Bounds on the spread of a 10a₁ hole in H₂GeO

H₂GeO is planar (yz), with Ge–O in that order along the twofold axis z. It has Ge–H = 1.55 Å, Ge–O = 1.64 Å and ∠HGeO = 123°. Ĥ is the Coulomb Hamiltonian of 10 electrons (32 more are frozen) in 9 orbitals: 10a₁² 4b₂² 11a₁² 4b₁² 5b₂² of Hartree–Fock (RHF) in cc-pVDZ, and the span of their 4 most occupied MP2 natural virtuals. Its rounded integrals define a finite-basis problem, not the continuum one. Energies are in eV, with totals counted from E(RHF) = −2151.295 Eh. The Fock levels are 10a₁ −19.28 (55% on Ge), 4b₂ −14.58 (44% on H), 11a₁ −13.27 (69% on O), 4b₁ −11.46 (77% on O), 5b₂ −11.44 (77% on O), 5b₁ 8.10 (71% on Ge), 12a₁ 8.20 (54% on H), 6b₂ 18.31 and 13a₁ 18.91. Percentages are uncertified weights of orbitals on sets of like atoms and, below, of vectors in excitations i → a of the RHF determinant (only the largest are listed).

ψ is the lowest of 1408 ¹A₁ states (in C₂v). An electron is suddenly removed from 10a₁. Bound the probability F(t) that the ion is left less than t above ψ, from k Lanczos steps on the normalized hole state. Their diagonal and off-diagonal elements a_k and b_k are fixed by its first 2k energy moments (ψ comes from an untimed, verified diagonalization). Bounds are rounded outwards. Widths are taken from the printed bounds; other table entries, intermediate steps and diagnostics use unrounded values.

The 10a₁ spin orbital has occupation 0.9955, and its hole spreads over 2256 ²A₁ states with mean a₁ = 19.357, against Koopmans' 19.28. The variance, b₁² = 3.965², is 18% 11a₁ 4b₁ → 5b₁, 17% 11a₁ 5b₂ → 6b₂ and 14% 4b₂² → 12a₁. By Cantelli, F(15) ≤ 3.965²/(3.965² + 4.357²) ≈ 0.454 and F(27) ≥ 7.643²/(3.965² + 7.643²) ≈ 0.787.

With a₂ = 37.089 and b₂ = 14.073, the orthonormal polynomials at t = 21 are p₁ = 1.643/3.965 = 0.4144 and p₂ = (−16.089×0.4144 − 3.965)/14.073 = −0.7555. So a line at 21 can hold at most 1/(1 + 0.4144² + 0.7555²) ≈ 0.574. It does so when the Lanczos matrix is extended to 3×3 with the diagonal element 21 − 14.073×0.4144/(−0.7555) ≈ 28.7, which gives the rounded weights 0.4138 at 16.2, 0.5739 at 21 and 0.0124 at 47.9. By the Chebyshev–Markov–Stieltjes inequalities, its weight below t, without and with that line, encloses the true one: F(21) is in [0.413, 0.988]. No gap is needed.

The chain goes on with (a, b) = (61.8, 23.6), (72.0, 32.8), …, and 32 steps take 200 ms. The table bounds F(t), and its last row the most that any cell of a fine partition of the energy axis can hold:
t | k = 1 | k = 2 | k = 4 | k = 8 | k = 16 | k = 32
15 | [0, 0.454] | [0, 0.234] | [0, 0.060] | [0, 0.015] | [0, 0.004] | [0, 0.001]
17 | [0, 0.740] | [0, 0.598] | [0, 0.354] | [0, 0.191] | [0, 0.042] | [0, 0.001]
18 | [0, 0.896] | [0, 0.870] | [0, 0.851] | [0, 0.846] | [0, 0.824] | [0.686, 0.812]
19 | [0, 0.993] | [0.012, 0.979] | [0.208, 0.941] | [0.447, 0.912] | [0.708, 0.878] | [0.811, 0.812]
20 | [0.025, 1] | [0.188, 0.986] | [0.551, 0.948] | [0.694, 0.922] | [0.797, 0.896] | [0.811, 0.817]
21 | [0.146, 1] | [0.413, 0.988] | [0.706, 0.953] | [0.776, 0.932] | [0.827, 0.911] | [0.895, 0.899]
23 | [0.457, 1] | [0.686, 0.991] | [0.818, 0.964] | [0.837, 0.951] | [0.873, 0.923] | [0.897, 0.904]
27 | [0.787, 1] | [0.861, 0.996] | [0.881, 0.988] | [0.892, 0.982] | [0.904, 0.972] | [0.915, 0.949]
any one line | ≤ 1 | ≤ 0.98 | ≤ 0.93 | ≤ 0.89 | ≤ 0.85 | ≤ 0.82

Diagonalization (uncertified) finds the main lines 0.81 at 17.99 (76% 10a₁ hole), 0.086 at 20.32 (35% 5b₂² → 12a₁), 0.028 at 27.11 (18% 10a₁ 4b₁ → 5b₁) and 0.030 at 28.48 (32% 4b₂² → 12a₁). The widest interval left, at t = 18, is 0.01 eV from the line at 17.99. By k = 32, at least 18% of the 10a₁ hole is provably outside its strongest line.

For each hole, the same bounds on F at a window's two ends bound the weight in it:
hole | occupation | a₁ | b₁ | k | heaviest Ritz line | window | weight in it
10a₁ | 0.995 | 19.36 | 3.97 | 32 | 0.811 at 17.99 | 16 to 20 | [0.810, 0.816]
4b₂ | 0.992 | 14.80 | 5.05 | 32 | 0.919 at 13.63 | 12 to 16 | [0.918, 0.919]
11a₁ | 0.983 | 14.40 | 8.01 | 32 | 0.900 at 11.98 | 10 to 14 | [0.899, 0.901]
4b₁ | 0.972 | 12.81 | 7.53 | 32 | 0.907 at 10.62 | 9 to 13 | [0.906, 0.908]
5b₂ | 0.985 | 12.42 | 8.33 | 32 | 0.875 at 9.76 | 8 to 12 | [0.875, 0.876]